Spin conditions in density-matrix bounds: AlGe, (7e, 8o)

The bond length is set to 2.47 Å. H is the Coulomb Hamiltonian of 7 electrons in the 8 natural orbitals of a CASSCF/cc-pVDZ solution, averaged equally over ⁴A₂ and ²A₂, with 19 inner orbitals (10 a₁, 1 a₂, 4 b₁, 4 b₂) kept full. This finite model is defined by its integrals in double precision, and its lower bounds say nothing about the continuum.

Orbitals (C2v labels; main atomic weights):
1 (a₁): σ; Ge 4s 68%, Al 3s 20%
2 (a₁): nonbonding σ; Al 3s 57%, Ge 4p 20%
3 (a₁): σ; Al 3p 42%, Ge 4p 41%
4 (b₁), 5 (b₂): π; Ge 4p 73%, Al 3p 26%
6 (b₁), 7 (b₂): π*; Al 3p 70%, Ge 4p 26%
8 (a₁): σ*; Al 3p 40%, Ge 4p 34%

The determinant Φ with occupations |22111000⟩ and unpaired spins up lies at −2317.2122 hartree. E is H's lowest quartet eigenvalue, in millihartree (mEh) from there, and −E will be called the correlation energy. How much does each way of imposing the spin tighten the lower bound, and can the bounds order the quartet and the doublet of this H?

Energy bounds are rounded outwards (lower ones down, upper ones up). The gaps and percentages that follow come from the printed numbers.

⟨H⟩ is linear in the one- and two-electron density matrices (the moments), so its minimum under conditions that every state obeys is a lower bound, here certified in interval arithmetic. The minimizing moments are called the optimum. With annihilators a, occupations n = a†a and their total N, ⟨B†B⟩ ≥ 0 for any linear combination B of monomials aa (D), a†a† (Q) or a†a (G). For aaa (T1) or a†aa (T2), the three-electron terms cancel in ⟨B†B + BB†⟩ ≥ 0. T2′ is ⟨B†B + CC†⟩ ≥ 0, where C is of type a†aa and B adds single annihilators to it.

Full CI (352 ⁴A₂ functions) gives a state Ψ with the leading weights |22111000⟩ 0.914, |21111001⟩ 0.013, |21210010⟩ 0.0091, |21201100⟩ 0.0091, |20111020⟩ 0.0065, |20111200⟩ 0.0065 and occupations 1.978, 1.916, 1.013, 0.986, 0.986, 0.044, 0.044, 0.034. Ψ proves E ≤ −52.994 and is numerically exact, so a lower bound's gap to that is its own slack. The lowest doublet (²A₂, led by |22111000⟩ 0.913, |21111001⟩ 0.022) is at most −23.688, the lowest sextet (⁶B₁, led by |21111010⟩ 0.952, |12101110⟩ 0.013) is at most 101.8 and the lowest octet (⁸A₁, led by |11111110⟩ 0.965, |11011111⟩ 0.034) is at most 359.0.

With only ⟨X(N − 7)⟩ = 0, for X = 1 or a†a, every spin is admitted. ⟨X(S_z − 3/2)⟩ = 0 admits every S ≥ 3/2. ⟨S²⟩ = 15/4 on spin-averaged moments admits mixtures, such as 5/8 doublet and 3/8 sextet (5/8×3/4 + 3/8×35/4 = 15/4). Those trial states give 5/8×(−23.688) + 3/8×101.8 ≈ 23.4, which is above E, so this mixture does no harm. One can also fix ⟨S²⟩ together with any S_z of the quartet. In the top component, S_z = 3/2, which is Ψ's and has 5 ↑ and 2 ↓ electrons, ⟨S₋S₊⟩ = 15/4 − 3/2×5/2 = 0, so ⟨XS₊⟩ = 0 as well.

Lower bounds on E, with gaps over the correlation energy (– was not run):
imposed | moments | DQG | DQG+T1 | DQG+T1+T2′ | seconds | ⟨S²⟩ at DQG
no spin | 352 | −90.6 (71%) | −77.9 (47%) | −56.19 (6.0%) | 0.1/0.2/1.7 | 3.34
S², averaged | 352 | −88.1 (66%) | −73.6 (39%) | −55.90 (5.5%) | 0.1/0.2/1.5 | 3.75
S_z = 3/2 alone | 876 | −61.58 (16%) | −57.01 (7.6%) | – | 0.7/1.2 | 3.84
S², S_z = 1/2 | 876 | −84.5 (59%) | −70.47 (33%) | – | 0.6/1.0 | 3.75
S², S_z = 3/2, S₊ | 876 | −61.10 (15%) | −56.85 (7.3%) | −53.286 (0.55%) | 0.7/1.2/7.4 | 3.75

The top component closes 77% of the averaged DQG gap.

With S_z = 3/2 alone, the DQG optimum breaks ⟨XS₊⟩ = 0 for X = a†₃↓a₃↑.
term of XS₊ | Ψ | that optimum
a†₁↑a†₃↓a₃↑a₁↓ | −0.001 | 0.002
a†₂↑a†₃↓a₃↑a₂↓ | −0.002 | −0.002
n₃↓ − n₃↑n₃↓ | 0.012 | 0.028
a†₃↓a†₄↑a₄↓a₃↑ | −0.003 | −0.003
a†₃↓a†₅↑a₅↓a₃↑ | −0.003 | −0.003
a†₃↓a†₆↑a₆↓a₃↑ | 0.000 | 0.004
a†₃↓a†₇↑a₇↓a₃↑ | 0.000 | 0.004
a†₃↓a†₈↑a₈↓a₃↑ | −0.002 | −0.003
sum | 0.001 (0 before rounding) | 0.027

Even in the top component, the DQG optimum violates T1, for example on orbitals 2 [nonbonding σ], 4, 5 [π] and 6, 7 [π*]. Take B₁ = a₅↑a₄↑a₂↑ and B₂ = a₇↑a₆↑a₂↑ (braces are anticommutators).
rounded mean of | Ψ | DQG
{B₁†, B₁} = n₂↑n₄↑n₅↑ + (1−n₂↑)(1−n₄↑)(1−n₅↑) = 1 − n₂↑ − n₄↑ − n₅↑ + n₂↑n₄↑ + n₂↑n₅↑ + n₄↑n₅↑ | 0.938 | 0.935
{B₂†, B₂} = n₂↑n₆↑n₇↑ + (1−n₂↑)(1−n₆↑)(1−n₇↑) | 0.010 | −0.001
{B₁†, B₂} = [n₂↑ + (1−n₂↑)]a†₄↑a†₅↑a₇↑a₆↑ = a†₄↑a†₅↑a₇↑a₆↑ | 0.070 | 0.089
The last column's −0.001 for B₂ is already impossible, and the cross term makes it worse. For B = B₁ − 7B₂, ⟨B†B + BB†⟩ = 0.935 − 49×0.001 − 14×0.089 = −0.360, against 0.448 in Ψ. Alone, this 2×2 block gives E ≥ −60.99, closing 1.4% of the gap.

There too, the DQG optimum violates T2, for example on orbitals 4, 5 [π] and 6, 7 [π*]. Take B₁ = a†₄↓a₅↑a₄↑ and B₂ = a†₄↓a₇↑a₆↑.
rounded mean of | Ψ | DQG
{B₁†, B₁} = n₄↑(1−n₄↓)n₅↑ + (1−n₄↑)n₄↓(1−n₅↑) = n₄↓ − n₄↑n₄↓ + n₄↑n₅↑ − n₄↓n₅↑ | 0.956 | 0.947
{B₂†, B₂} = (1−n₄↓)n₆↑n₇↑ + n₄↓(1−n₆↑)(1−n₇↑) | 0.008 | 0.005
{B₁†, B₂} = [(1−n₄↓) + n₄↓]a†₄↑a†₅↑a₇↑a₆↑ = a†₄↑a†₅↑a₇↑a₆↑ | 0.070 | 0.089
In the last column the cross term's size exceeds the Cauchy–Schwarz limit √(0.947×0.005) = 0.069. For B = B₁ − 8B₂, ⟨B†B + BB†⟩ = 0.947 + 64×0.005 − 16×0.089 = −0.157, against 0.348 in Ψ. Alone, this 2×2 block gains next to nothing.

With averaged moments, the DQG optimum violates T1, for example on orbitals 5 [π] and 7 [π*]. For B = a₇↑a₅↓a₅↑, {B†, B} = n₅↑n₅↓n₇↑ + (1−n₅↑)(1−n₅↓)(1−n₇↑) = 1 − n₅↑ − n₅↓ − n₇↑ + n₅↑n₅↓ + n₅↑n₇↑ + n₅↓n₇↑ has the mean 0.014 in the averaged Ψ, but −0.009 in that optimum.

The doublet is bounded with averaged moments and ⟨S²⟩ = 3/4. With the top component's bounds and the two trial energies, that encloses its height above the quartet.
conditions | doublet ≥ | at least | at most
DQG | −70.3 | −70.3 − (−52.994) = −17.306 | −23.688 − (−61.10) = 37.412
DQG+T1 | −56.9 | −56.9 − (−52.994) = −3.906 | −23.688 − (−56.85) = 33.162
DQG+T1+T2′ | −27.90 | −27.90 − (−52.994) = 25.094 | −23.688 − (−53.286) = 29.598
DQG+T1+T2′ proves that the quartet is the lower of the two in these orbitals, and the last rung pins the splitting to a width of 4.504, or 15% of the trial energies' difference.